Entropy of a four-state model with exclusions up to second neighbours on the square lattice

Each site of the infinite square lattice is in one of the states a, b, c, d. Horizontal, vertical and diagonal neighbours may not form the pairs bb, cc or dd, in either order. All allowed configurations have weight 1. Bound κ = lim Z^(1/N), where Z sums these weights on a rectangle of N sites with free boundaries. The entropy per site is ln κ.

Bounds are rounded outwards (lower ones down, upper ones up), and the gaps between them come from the printed numbers.

Let λₙ and μₙ be the growth factors of Z per row on an open strip and on a cylinder, with rows of n sites. Building Z column by column instead uses a matrix S that is symmetric, because the weights are mirror symmetric. Rayleigh's principle for S, with half of a strip as trial vector, gives κ^(n−m) ≥ λₙ/λₘ for odd m < n, and tr Sⁿ gives κⁿ ≤ μₙ for even n (Calkin–Wilf).

Each growth factor is the top eigenvalue of a transfer matrix T. Rows equivalent under spatial symmetry, exchanging c with d or exchanging b with c form one class, as do those joined by a slash, which continue alike. Entry (i, j) sums the weights of all rows of class j that can follow one of class i. Rows that are forbidden, or that nothing can follow, are left out.

Strip of 1, on a, b: T = [1 3; 1 2], so λ₁ = (3 + √13)/2 ≈ 3.3028.
Strip of 2, on aa, ab, bc: T = [1 6 6; 1 4 2; 1 2 0] has the characteristic factor x² − 7x + 2, so λ₂ = (7 + √41)/2 ≈ 6.7016. Closing it changes nothing, so μ₂ = λ₂.
Strip of 3, on aaa, aab, aba/bab, abc, bac, bcb, bcd: T = [1 6 6 12 6 6 6; 1 5 4 6 4 2 2; 1 4 4 4 2 2 0; 1 3 2 1 1 0 0; 1 4 2 2 3 0 1; 1 2 2 0 0 0 0; 1 2 0 0 1 0 0] maps (59, 38, 29, 17, 24, 12, 10) to (941, 607, 467, 272, 385, 193, 159), so 159/10 ≤ λ₃ ≤ 467/29. Numerically, λ₃ ≈ 16.011.
Cylinder of 3, on aaa, aab, abc, bcd: T = [1 9 18 6; 1 6 6 0; 1 3 0 0; 1 0 0 0] maps (21, 11, 5, 2) to (222, 117, 54, 21), so 21/2 ≤ μ₃ ≤ 54/5. Numerically, μ₃ ≈ 10.658.
Strip of 4, on aaaa, aaab, aaba, aabc, abab/baab, abac, abca, abcb/bacb, abcd, baac, babc, bacd, bcbc, bcbd, bcdb: T = [1 6 6 12 9 12 6 24 12 6 12 12 6 12 6; 1 5 5 8 6 8 4 12 6 4 6 6 2 4 2; 1 5 4 6 6 6 2 8 2 4 6 4 2 2 0; 1 4 3 4 3 3 1 2 1 2 2 1 0 0 0; 1 4 4 4 6 4 2 8 0 2 4 0 2 0 0; 1 4 3 3 3 4 1 2 1 3 2 3 0 1 0; 1 4 2 2 3 2 0 0 0 3 2 2 0 0 0; 1 3 2 1 3 1 0 0 0 1 1 0 0 0 0; 1 3 1 1 0 1 0 0 0 2 0 1 0 0 0; 1 4 4 4 3 6 3 4 4 3 2 4 0 2 1; 1 3 3 2 3 2 1 2 0 1 1 0 0 0 0; 1 3 2 1 0 3 1 0 1 2 0 1 0 0 0; 1 2 2 0 3 0 0 0 0 0 0 0 0 0 0; 1 2 1 0 0 1 0 0 0 1 0 0 0 0 0; 1 2 0 0 0 0 0 0 0 1 0 0 0 0 0] maps (214, 136, 111, 63, 85, 68, 54, 38, 30, 87, 48, 39, 27, 21, 16) to (7705, 4899, 3994, 2271, 3068, 2462, 1932, 1365, 1077, 3122, 1737, 1408, 963, 752, 573), so 963/27 ≤ λ₄ ≤ 2462/68. Numerically, λ₄ ≈ 36.023.
Cylinder of 4, on aaaa, aaab, aabc, abab, abac, abcb, abcd, bcbc, bcbd: T = [1 12 24 6 12 24 24 6 12; 1 9 12 4 6 10 6 2 2; 1 6 5 2 2 2 2 0 0; 1 8 8 4 4 8 0 2 0; 1 6 4 2 3 2 2 0 1; 1 5 2 2 1 1 0 0 0; 1 3 2 0 1 0 1 0 0; 1 4 0 2 0 0 0 0 0; 1 2 0 0 1 0 0 0 0] maps (50, 27, 13, 21, 13, 10, 6, 7, 4) to (1442, 769, 377, 600, 381, 276, 176, 200, 117), so 276/10 ≤ μ₄ ≤ 176/6. Numerically, μ₄ ≈ 28.645.

Each eigenvalue lies between a Rayleigh quotient and the largest ratio (Tv)ᵢ/vᵢ of a positive vector (Collatz–Wielandt), and what follows uses those enclosures unrounded, or the exact values. The table takes the best m, and gives the least gap so far in ln κ over the entropy, Δ ≈ 0.827 per site. The time at n = 5 includes finding μ₅.
n | m | κ ≥ | κ ≤ | gap/Δ | time
2 | 1 | 2.0290 | 2.5888 | 29% | <0.01 s
3 | 1 | 2.2017 | – | 20% | <0.01 s
4 | 3 | 2.2498 | 2.3135 | 3.4% | <0.01 s
5 | 3 | 2.2741 | – | 2.1% | 0.01 s
6 | 5 | 2.2809 | 2.2897 | 0.47% | 0.04 s
7 | 5 | 2.2841 | – | 0.30% | 0.04 s
8 | 7 | 2.28506 | 2.28637 | 0.069% | 2 s
9 | 7 | 2.28547 | – | 0.048% | 2 s

Parity matters here: λ₃/λ₂ = 2.389 exceeds κ and μ₃^(1/3) = 2.201 is below κ. The trial vector may also weight the states a, b, c, d along each side of the strip: (2, 1, 1, 1) lifts √(λ₃/λ₁) from 2.2017 to 2.2819, and (2, 1, 1, 1) lifts √(λ₅/λ₃) from 2.27418 to 2.28558.

Altogether 2.28558 ≤ κ ≤ 2.28637, so 0.82661 ≤ ln κ ≤ 0.82697. With activities exp(∓0.05) for state a, μ₈ gives κ ≤ 2.21733 and κ ≤ 2.35813. By convexity, with κ ≥ 2.28558, its share ρ of the sites obeys 0.606 ≤ ρ ≤ 0.625.